Weighted clusters for the SU(4) Heisenberg model on a five-coordinated tetragonal net, J = (1, 0.6, 0.8)

SU(4) spins, each with four colours, sit on an infinite five-coordinated tetragonal net. Its 3D cell has four sites (A1 to A4), and A4(0,0,−1) is A4 shifted by (0,0,−1) cells. Each cell's ten bonds form three symmetry classes:
class 1, J₁ = 1: A1–A2, A1–A4(0,0,−1), A2–A3, A3–A4 (making chains)
class 2, J₂ = 0.6: A1–A3(0,1,0), A2–A4(−1,0,0) (making dimers)
class 3, J₃ = 0.8: A1–A1(0,0,1), A2–A2(0,0,1), A3–A3(0,0,1), A4–A4(0,0,1) (making chains)
H = Σ J Pᵢⱼ counts each bond once. Pᵢⱼ swaps two sites' colours. Bound the ground-state energy per site, e.

Bounds are rounded outwards (lower ones down, upper ones up), and a tiny safety margin can shift even round values. Unless stated otherwise, gaps and percentages come from the printed numbers.

Let p₁, p₂, p₃ be the means of ⟨P⟩ over each class. Then e = p₁ + 0.3 p₂ + 0.8 p₃. The contents of Young diagrams with at most four rows show p₁ ≥ −1 on a bond, 2p₁ + 2p₃ ≥ −3 on a four-arm star (A1, A2, A1(0,0,1), A1(0,0,−1), A4(0,0,−1)) and 2p₁ + p₂ + 2p₃ ≥ −3 on a five-arm star (A1, A2, A1(0,0,1), A1(0,0,−1), A3(0,1,0), A4(0,0,−1)). Multiplying by 0.2, 0.1 and 0.3 and summing gives e ≥ −1.4000.

Any state bounds e from above. These repeat a unit along the given cell vectors, perhaps with commuting or disjoint gates on top, so that interval arithmetic can evaluate them on the infinite lattice.
optimized unit | repeated by | e ≤
eight unentangled spins | (1,0,0) (0,1,0) (0,0,2) | 10⁻⁶
two 8-site clusters | (1,0,0) (0,2,0) (0,0,2) | −0.6989
two 8-site clusters joined by seven 2-site gates | (1,1,1) (1,−1,0) (0,0,2) | −0.6989

For Anderson's cluster bound, spread one cell's total couplings, 4 for p₁, 1.2 for p₂ and 3.2 for p₃, over the matching terms in a cluster, to make an operator W. Averaged over its symmetry copies, ⟨W⟩ = 4e in the ground state, so e ≥ λ/4 for its lowest eigenvalue λ. The weights can be tuned, and other terms added with weights that cancel over equivalent places, since neither changes that average. These are four of 20 clusters tried with tuned weights, each the best trade-off of bound and simplicity in its size range, except II, picked as a weaker contrast:
I, A1 with four of its five neighbours and two further sites: A1, A1(0,0,1), A1(0,0,−1), A2, A4(0,0,−1), A4(−1,0,0), A2(1,0,−1)
II, a pentagon with two of its 13 neighbours: A1, A2, A3, A4, A1(0,0,1), A2(1,0,0), A4(−1,0,0)
III, a pentagon with four of its 13 neighbours: A1, A2, A3, A4, A1(0,0,1), A2(0,0,1), A4(0,0,−1), A3(0,1,0), A3(0,1,1)
IV, A1 with its five neighbours and four further sites: A1, A3(0,1,0), A1(0,0,1), A1(0,0,−1), A2, A4(0,0,−1), A4, A2(0,0,−1), A4(−1,0,0), A2(1,0,−1)

The table has certified lower bounds on e, with the number of free weights in brackets. The gap is from a row's best bound to the best trial state's energy, relative to 1.2239, that state's depth below the infinite-temperature energy 0.525.
cluster | sites | bonds by class | equal weights | tuned weights | added pair terms | added three-site terms | gap | seconds
I | 7 | 2+2+2 | −1.4889 | none free | none free | none free | 65% | 0.1
II | 7 | 4+2+1 | −1.6454 | −1.6453 (1) | −1.6393 (3) | −1.6393 (6) | 77% | 0.4
III | 9 | 6+2+4 | −1.3530 | −1.3157 (4) | −1.3101 (8) | not run | 50% | 1
IV | 10 | 4+3+4 | −1.4462 | −1.2476 (3) | −1.2211 (9) | not run | 43% | 6
On IV, tuned weights close 27% of the gap from −1.4462 and added pair terms 3.5%.

Number the sites of IV from 1 to 10. Each row's terms share its weight evenly.
for | terms | equal weight | mean in a ground state of that W | tuned weight
p₁ | 1–5, 1–6 | 2 | −0.507 | 3.6
p₁ | 3–7, 4–8 | 2 | −0.965 | 0.4
p₂ | 1–2 | 0.4 | −0.131 | 0.8
p₂ | 5–9, 6–10 | 0.8 | −0.467 | 0.4
p₃ | 1–3, 1–4 | 1.6 | −0.550 | 2.5
p₃ | 5–8, 6–7 | 1.6 | −0.958 | 0.7
Equal weights let p₁ be −0.965 on 3–7 but −0.507 on the equivalent 1–5. Tuning gives these two terms the weights 0.20 and 1.8, and both means become −0.762 in a mixture of the tuned W's lowest states. For the Young diagrams [4,2,2,2], [3,3,2,2], [5,2,2,1], [4,3,2,1], [3,3,3,1], W's lowest levels are −4.9917, −4.9887, −4.9748, −4.9677, −4.9525, and no other sector goes below the least of them. With these rounded weights, interval Cholesky factorization proves W ≥ −4.9918, so e ≥ −1.2480. The table's −1.2476 comes from a separate certificate, with the weights tuned to seven decimals.

That optimum still tells apart operators that the lattice makes equivalent. Added terms equalize the sets (a), (b) and (c) in turn, each the best of up to four tried, using three of the six further free weights.
set | added terms | mean just before its turn | weight
(a) | P on 5–6 | −0.214 | −0.12
(a) | P on 5–7, 6–8 | 0.493 | 0.12
(b) | P on 2–3, 2–4 | 0.337 | 0.08
(b) | P on 7–10, 8–9 | −0.346 | −0.08
(c) | P on 2–7, 2–8 | 0.514 | 0.08
(c) | P on 3–9, 4–10 | 0.219 | −0.08
The six earlier weights are now 3.62, 0.38, 0.88, 0.32, 2.39, 0.81. With this rounding, W ≥ −4.8945, so e ≥ −1.2237, a gain of 0.0243. With unrounded weights, the three steps bring 39%, 49% and 12% of the gain. The table's −1.2211 comes from a separate certificate, with all nine free weights tuned to seven decimals.

The best lower bound is the table's entry for IV with added pair terms, whose certificate isn't printed. So −1.2211 ≤ e ≤ −0.6989, which is 0.6989 to 1.2211 below the unentangled state's 0.
uncertified mean | optimum of cluster IV | best trial state | difference × coefficient in e
p₁ | −0.6292 | −0.5042 | 0.1250
p₂ | −0.2067 | 0.2500 | 0.1370
p₃ | −0.6623 | −0.3372 | 0.2601
The last column adds up to 0.5221, which differs from cluster IV's gap of 0.5222 owing to rounding.

Reusing cluster I, without added terms, at other values of J₂ gives these bounds, beside its uncertified means:
J₂ | e ≥ | p₁ | p₂ | p₃
0 | −1.4001 | −1.00 | 0.27 | −0.50
0.2 | −1.3893 | −0.99 | 0.01 | −0.50
0.4 | −1.4231 | −0.61 | −0.61 | −0.87
0.8 | −1.5626 | −0.55 | −0.77 | −0.88
1 | −1.6420 | −0.54 | −0.82 | −0.87
1.4 | −1.8125 | −0.51 | −0.88 | −0.86